Ranking 4 shapes of H₆⁵⁺

Shape I: Sites 1–6 are fixed at (0,0,0), (1,1,1), (2,2,0), (2,2,2), (3,3,1) and (4,4,2), in units of 2.2/√3.
Shape II: Sites 1–6 are fixed at (0,0,1), (1,1,0), (1,1,2), (2,0,1), (3,1,0) and (4,2,1), in units of 2.2/√3.
Shape III: Sites 1–6 are fixed at (0,2,2), (1,1,1), (2,0,2), (2,2,0), (2,2,2) and (3,3,3), in units of 2.2/√3.
Shape IV: Sites 1–6 are fixed at (0,2,1), (1,1,0), (1,3,2), (2,0,1), (2,2,1) and (3,3,2), in units of 2.2/√3.
Each site holds a proton. An electron in ℝ³ has H = −½Δ − Σ Zᵢ/rᵢ in atomic units, Zᵢ being the 6 charges and rᵢ its distances to them. How do I, II, III and IV rank by the ground energy E, and by E + U with the nuclear repulsion U?

Bounds are rounded outwards (lower ones down, upper ones up). Differences and the percentage come from the printed bounds.

First, each one's point group, its repulsion, and the upper bound from an atomic orbital exp(−Zᵢrᵢ) on the best site:
I (C₂h): U = 6/2.2 + 1/√(19.36/3) + 3/√(38.72/3) + 2/4.4 + 2/√(91.96/3) + 1/√58.08 is in [4.902971, 4.902972]. Site 2 feels the potential 3/2.2 + 1/3.59 + 1/5.54 ≈ 1.82, and gives E ≤ −2.26.
II (C₁): U = 6/2.2 + 3/√(19.36/3) + 2/√(38.72/3) + 3/√(53.24/3) + 1/√(96.8/3) is in [5.353099, 5.353100]. Site 4 feels the potential 3/2.2 + 1/2.54 + 1/3.59 ≈ 2.04, and gives E ≤ −2.47.
III (C₃v): U = 5/2.2 + 3/√(19.36/3) + 3/√(38.72/3) + 3/√(53.24/3) + 1/4.4 is in [5.228132, 5.228133]. Site 5 feels the potential 2/2.2 + 3/2.54 ≈ 2.09, and gives E ≤ −2.52.
IV (C₁): U = 6/2.2 + 3/√(19.36/3) + 2/√(38.72/3) + 3/√(53.24/3) + 1/4.4 is in [5.404327, 5.404328]. Site 5 feels the potential 3/2.2 + 2/2.54 ≈ 2.15, and gives E ≤ −2.58.

By Lieb's monotonicity theorem, E can't fall if none of the 15 distances shrinks. No matching of equal nuclei does that for any two of I, II, III and IV.

Write E = −k²/2. Relative to −½Δ + k²/2, each k/rᵢ has the eigenvalue 1/n on the nth shell of Sturmians (hydrogen orbitals with exponent k) about its site. Raising these to 1/(N+1) past shell N can only strengthen the attraction, and dropping them only weaken it, so finite matrices enclose E (Birman–Schwinger). The table has these enclosures, and how many of the 6 pairs they order.
N | I | II | III | IV | by E | by E+U | time
2 | [−3.67, −1.55] | [−3.68, −1.69] | [−3.67, −1.64] | [−3.68, −1.66] | 0 | 0 | 0.2 s
4 | [−2.71, −2.23] | [−2.84, −2.48] | [−2.82, −2.50] | [−2.83, −2.53] | 0 | 0 | 0.2 s
6 | [−2.61, −2.48] | [−2.767, −2.698] | [−2.757, −2.704] | [−2.772, −2.727] | 3 | 5 | 0.6 s
8 | [−2.584, −2.551] | [−2.756, −2.735] | [−2.747, −2.726] | [−2.762, −2.743] | 3 | 6 | 3.0 s

N = 8 leaves open II/III, II/IV, III/IV in E. The ground state is invariant under its point group, and the same shells give a floor ρ under the second invariant level. So an invariant Gaussian trial function with variance σ² has Temple's E ≥ ⟨H⟩ − σ²/(ρ − ⟨H⟩).
II: 678 functions (44 s) give E ≤ ⟨H⟩ ≤ −2.748430 and σ² ≤ 4.23×10⁻⁵; with ρ = −2.33, E(II) ≥ −2.748430 − 4.23×10⁻⁵/0.41843 ≥ −2.74854.
III: 244 functions (26 s) give E ≤ ⟨H⟩ ≤ −2.7395318 and σ² ≤ 3.69×10⁻⁵; with ρ = −2.26, E(III) ≥ −2.7395318 − 3.69×10⁻⁵/0.4795318 ≥ −2.739609.
IV: 678 functions (46 s) give E ≤ ⟨H⟩ ≤ −2.755167 and σ² ≤ 6.52×10⁻⁵; with ρ = −2.34, E(IV) ≥ −2.755167 − 6.52×10⁻⁵/0.415167 ≥ −2.75533.

With the best bounds above, the differences in E are II − IV in [0.00662, 0.00690], III − II in [0.00882, 0.00901] and I − III in [0.155, 0.189]. So IV < II < III < I. The widest enclosure is 19% of the least difference between IV and I, 0.171167. The single orbitals wrongly put III below II. The differences in E + U are III − I in [0.136, 0.170], II − III in [0.11595, 0.11615] and IV − II in [0.04432, 0.04461]. So I < III < II < IV.